Consistent marginals for the spin-1 Ising chain with a field along z

Each site n ∈ ℤ has a spin Sₙ of length 1 (ħ = 1), and

H = Σₙ [−SˣₙSˣₙ₊₁ − Sᶻₙ].

Bound the ground-state energy per site, e, by requiring a cluster's density matrix to look translation invariant.

Gaps and percentages come from the printed, rounded numbers, unless stated otherwise.

On S₁S₂S₃, sharing each term equally among its copies gives

K = −(1/2) (Sˣ₁Sˣ₂ + Sˣ₂Sˣ₃) − (1/3) (Sᶻ₁ + Sᶻ₂ + Sᶻ₃),

whose translates add up to H. The sectors of K begin at −1.2896 for even parity of the number of steps down from all spins up and −1.257 for odd. So e ≥ −1.2896 (bounds are verified and rounded outwards). Averaged over translations, the true state has the same reduced density matrix (marginal) on S₁S₂ and S₂S₃, and minimizing ⟨K⟩ under that condition raises the bound to −1.2709. To see what matters, each row below requires one more operator to have the same mean on all its copies in the cluster. Each was picked for its gain and simplicity, from up to 13 tried at that step.

operator | copies' means in the previous optimal density matrix | e ≥ | part of the full gain so far
Sᶻₙ | 0.66, 0.50, 0.66 | −1.2724 | 92%
(Sˣₙ)² | 0.835, 0.821, 0.835 | −1.2711 | 99%

The multipliers of these conditions add terms that cancel between translates. Rounded, they give the certificate

K′ = −0.5 Sˣ₁Sˣ₂ − 0.5 Sˣ₂Sˣ₃ − 0.15 Sᶻ₁ − 0.7 Sᶻ₂ − 0.15 Sᶻ₃ + 0.1 (Sˣ₁)² − 0.2 (Sˣ₂)² + 0.1 (Sˣ₃)².

The sectors of K′ begin at −1.2721 for even parity and −1.256 for odd. So e ≥ −1.2721. The last row's −1.2711 uses the multipliers before rounding, and the full −1.2709 uses all the conditions, in separate certificates.

On S₁…S₄, equal shares give −1.2829, and equal marginals on S₁S₂S₃ and S₂S₃S₄ give −1.2616.

operator | copies' means in the previous optimal density matrix | e ≥ | part of the full gain so far | lost if only this row is dropped (from unrounded values)
Sᶻₙ | 0.68, 0.48, 0.48, 0.68 | −1.2638 | 90% | 34%
SˣₙSˣₙ₊₁ | 0.701, 0.682, 0.701 | −1.2624 | 96% | 7%
(Sˣₙ)² | 0.849, 0.840, 0.840, 0.849 | −1.2618 | 99% | 3%

Rounded, the multipliers of these conditions give

K″ = −0.25 Sˣ₁Sˣ₂ − 0.5 Sˣ₂Sˣ₃ − 0.25 Sˣ₃Sˣ₄ − 0.1 Sᶻ₁ − 0.4 Sᶻ₂ − 0.4 Sᶻ₃ − 0.1 Sᶻ₄ + 0.05 (Sˣ₁)² − 0.05 (Sˣ₂)² − 0.05 (Sˣ₃)² + 0.05 (Sˣ₄)².

The sectors of K″ begin at −1.2624 for even parity and −1.253 for odd. So e ≥ −1.2624. The last row's −1.2618 uses the multipliers before rounding, and the full −1.2616 uses all the conditions, in separate certificates.

Matrix-product states of bond dimension χ give e ≤ −1.2557 (χ = 2) and −1.2558 (χ = 4 to 32). The best product state found has −1.25000, so the correlation energy is about 0.00580. The table's three lower bounds impose no condition, equal means for the terms of H, and equal marginals. The gap from the third to −1.2558 is given relative to the correlation energy.

cluster | states | no condition | terms of H | marginals | gap | time
S₁S₂ | 9 | −1.307 | −1.307 | −1.307 | 883% | 0.02 s
S₁S₂S₃ | 27 | −1.2896 | −1.2724 | −1.2709 | 260% | 0.03 s
S₁…S₄ | 81 | −1.2829 | −1.2624 | −1.2616 | 100% | 0.07 s
S₁…S₅ | 243 | −1.279 | −1.2588 | −1.2583 | 43% | 2 s

Hence −1.2583 ≤ e ≤ −1.2558. The lower bound comes from the marginals on S₁…S₅, by a separate certificate that is not printed. On S₁…S₅, operators outside H close 17% of the gap left at −1.2588.

uncertified mean | optimum on 3 spins | on 5 | trial state
SˣₙSˣₙ₊₁ | 0.682 | 0.714 | 0.730
Sᶻₙ | 0.589 | 0.544 | 0.525
(Sˣₙ)² | 0.830 | 0.851 | 0.860

The optimum has entropy under 0.01 bits on S₁S₂S₃ but 0.92 on S₁S₂, a drop that no translation-invariant state can have. On S₁…S₅ the drop is 0.95 bits.

With coefficient g on O = Sᶻₙ, equal marginals within S₁…S₄ and freshly optimized trial states with χ ≤ 16 give:

g | e ≥ | e ≤ | product state | gap | ⟨O⟩ at the optimum | in the trial state
−0.25 | −1.015646 | −1.015645 | −1.015625 | too little correlation energy | 0.125 | 0.125
−0.5 | −1.062871 | −1.062831 | −1.062500 | 12% | 0.253 | 0.253
−1 | −1.2616 | −1.2558 | −1.25000 | 100% | 0.560 | 0.525
−1.5 | −1.624 | −1.608 | −1.563 | 36% | 0.852 | 0.879
−2 | −2.0775 | −2.0712 | −2.0000 | 8.8% | 0.943 | 0.954